An acceptor in a cubic valence band without spin–orbit coupling under uniaxial strain

The Luttinger parameters are γ₁ = 1, γ₂ = 0.3 and γ₃ = 0.4. With spin-1 matrices J, in effective atomic units, H = 1.1p² − 0.9Σ_a p_a²J_a² − 1.2Σ_(a<b) p_ap_b(J_aJ_b + J_bJ_a) + 0.25J_z² − 1/r. Enclose E, the lowest level with F_z = L_z + J_z ≡ 1 mod 4 and odd parity, in the 3D continuum.

Bounds, including intermediate ones, are rounded outwards (lower ones down, upper ones up), and each ε up to which W ≥ 0 is proved is rounded down; even an exact value may get a small safety margin. Gaps and percentages come from the printed numbers.

The bands' inverse masses are 0.4 and 2.2 along [001], and 0.2 and 2.6 along [111]. At p = 0 the states J_z = 1, 0, −1 have energies 0.25, 0 and 0.25, so the lowest edge is E₀ = 0. The kinetic energy is ½p·Gp for a 9×9 matrix G, whose symmetric choice has eigenvalues −0.8 (×3), 1 (×2), 1.6 (×3) and 4.6. The momenta commute, so 0.9iε_abc J_c can be added to G_ab for free, which makes them 0.1 (×5), 0.7 (×3) and 6.4.

The kinetic energy is at least 0.0495p², and the sector's lowest Coulomb level has n = 2, so E ≥ −1/(2·0.099·2²) ≥ −1.2627. From above, the trial function r e^(−λr) with nℓ, m, spin = 2p, 1, 0 has ⟨H⟩ = 0.38λ² − 0.5λ, and λ = 0.66 gives E ≤ −0.1644.

To prove E ≥ ε, show that H − ε has no negative eigenvalue. For a share t of the kinetic energy, write H − ε = [t(p² + λ²)/2 − 1/r] + W. The bracket is diagonal in the Sturmians, which are Coulomb functions with the common exponent λ and ⟨1/r⟩ = 1. Its entries are tλn − 1, with n = radial nodes + ℓ + 1, so only the first few are negative. W is a sum of squares ‖Xψ‖². Projecting each Xψ on a few Sturmians can only lower it, and leaves a finite matrix (Bazley–Fox).

Now every square is projected on n ≤ N + 1 and ℓ ≤ max ℓ + 1. The upper bound is Rayleigh–Ritz's on n ≤ N, with its own λ, and both are checked in interval arithmetic.
N | max ℓ | functions | λ | t | lower | upper | gap/binding | seconds, given λ
2 | 1 | 2 | 4 | 0.083 | −0.68 | −0.33 | 0.81 | 0.09
3 | 2 | 4 | 3.5 | 0.096 | −0.60 | −0.338 | 0.61 | 0.1
4 | 3 | 11 | 3.5 | 0.081 | −0.499 | −0.380 | 0.27 | 0.2
6 | 5 | 33 | 3.5 | 0.073 | −0.448 | −0.422 | 0.060 | 0.2
8 | 6 | 63 | 3 | 0.097 | −0.4405 | −0.4261 | 0.033 | 0.2
11 | 7 | 152 | 3 | 0.096 | −0.4356 | −0.4301 | 0.013 | 0.3
15 | 8 | 256 | 3 | 0.096 | −0.4349 | −0.4302 | 0.011 | 0.5
21 | 9 | 580 | 3 | 0.096 | −0.43365 | −0.43293 | 0.0017 | 2
24 | 10 | 700 | 3 | 0.096 | −0.43357 | −0.43293 | 0.0015 | 3
The binding energy obeys 0.43293 ≤ −E ≤ 0.43357, and relative gaps use its lower end. The earlier lower bound falls short of the best upper one by 192% (G's least eigenvalue).

At N = 15 and ε = −0.4349, W = ½p·(G − 0.096)p + diag(0.2529, 0.0029, 0.2529).

Keeping only the lowest angular momenta, at N = 15 and the same λ, with t searched afresh:
max ℓ | its weight in ψ at N = 24 (uncertified) | lower | upper
1 | 0.8857 | −0.74 | −0.339
3 | 0.0814 | −0.482 | −0.384
5 | 0.0294 | −0.4402 | −0.4268

At N = 15 and λ = 3, a small t leaves more Sturmians with tλn < 1, and a large t makes W ≥ 0 fail sooner:
t | 1/(tλ) | W ≥ 0 is proved up to ε = | lower
0.01 | 33.3 | −0.0450 | none found
0.02 | 16.7 | −0.0900 | none found
0.05 | 6.67 | −0.2250 | −0.4353
0.096 | 3.47 | −0.4320 | −0.4349
0.097 | 3.44 | −0.4365 | −0.43651

The best Ritz function's moments (uncertified), with the first trial's in brackets, are ⟨1/r⟩ ≈ 1.03 (0.330), ⟨r⟩ ≈ 1.26 (3.79), ⟨p²⟩ ≈ 5.14 (0.436), ⟨J_z⟩ ≈ 0.224 (0) and ⟨J_z²⟩ ≈ 0.337 (0).

Other levels, bounded the same way:
sector | level | lower | upper | level − E ≥ | ≤
F_z ≡ 1 mod 4, even | 1 | −1.1521 | −1.1468 | −0.7192 | −0.7132
F_z ≡ 0 mod 4, even | 1 | −1.3192 | −1.3146 | −0.8863 | −0.8810
F_z ≡ 0 mod 4, odd | 1 | −0.3873 | −0.3821 | 0.0456 | 0.0515

Varying the coefficient of J_z²:
coefficient of J_z² | binding at least | at most
0 | 0.53710 | 0.53793
0.125 | 0.47981 | 0.48064
0.25 | 0.43293 | 0.43357
0.5 | 0.36514 | 0.36574
1 | 0.29587 | 0.29612